A wire with four sharp bends

A hard-walled strip of width 1 has mitred corners. Its centre line comes from infinity, turns 150° left at A, runs 3, turns 60° right at B, runs 1, turns 45° right at C, runs 1.5, turns 120° left at D, and goes on for ever. Bound the eigenvalues λₙ of −∇² below the continuum's edge π².

Bounds are rounded outwards (lower ones down, upper ones up), and the sector's radius is rounded down. Gaps and binding energies come from the printed numbers.

A 30° sector of radius 3.863 fits into the outer corner at A, out to the inner corner. The first zero of J₆ is below 9.937, so λ₁ ≤ (9.937/3.863)² ≤ 6.618, which is already below the edge.

Let the two leads start 1/4 beyond the first and last inner corners. Cut each lead off. A hard wall at the cut raises the levels. A Robin wall with the coefficient κ = √(t − ε), where t is that lead's threshold, can only lower any level that lies below the energy ε. With ε at the edge, finite elements (Lehmann–Goerisch from below, Ritz from above) bracket the count:

lead kept, in widths | Robin levels ≥ | hard levels ≤ | count | time
0 | 5.648, 7.468, 9.903 | 6.017, 8.481, 10.08 | 2 | 0.4 s
1/2 | 5.798, 7.770, 9.898 | 5.855, 8.009, 9.995 | 2 | 0.3 s
3/2 | 5.821, 7.869, 9.902 | 5.831, 7.891, 9.958 | 2 | 0.4 s

Putting ε at each level gives the lower bounds below, and trial tails that decay at the rate κ give the upper ones. Binding is the edge minus the upper bound.

n | κ | lower | upper | binding/edge | gap/binding
1 | 2.009 | 5.8216 | 5.8284 | 40.9% | 0.17%
2 | 1.409 | 7.8784 | 7.8826 | 20.1% | 0.21%

So exactly two levels lie below the edge. By the same method, a lone bend has its lowest level in [9.8208, 9.8210] at 45°, [9.7195, 9.7199] at 60°, [7.9131, 7.9186] at 120° and [5.8233, 5.8309] at 150°. So by the upper bounds λ₁ binds 1.00 times as strongly as the sharpest bend alone. The table gives the trial probabilities (uncertified).

n | AB | BC | CD | both ends
1 | 50.0% | 0.1% | <0.1% | 49.9%
2 | 0.4% | 3.1% | 48.2% | 48.3%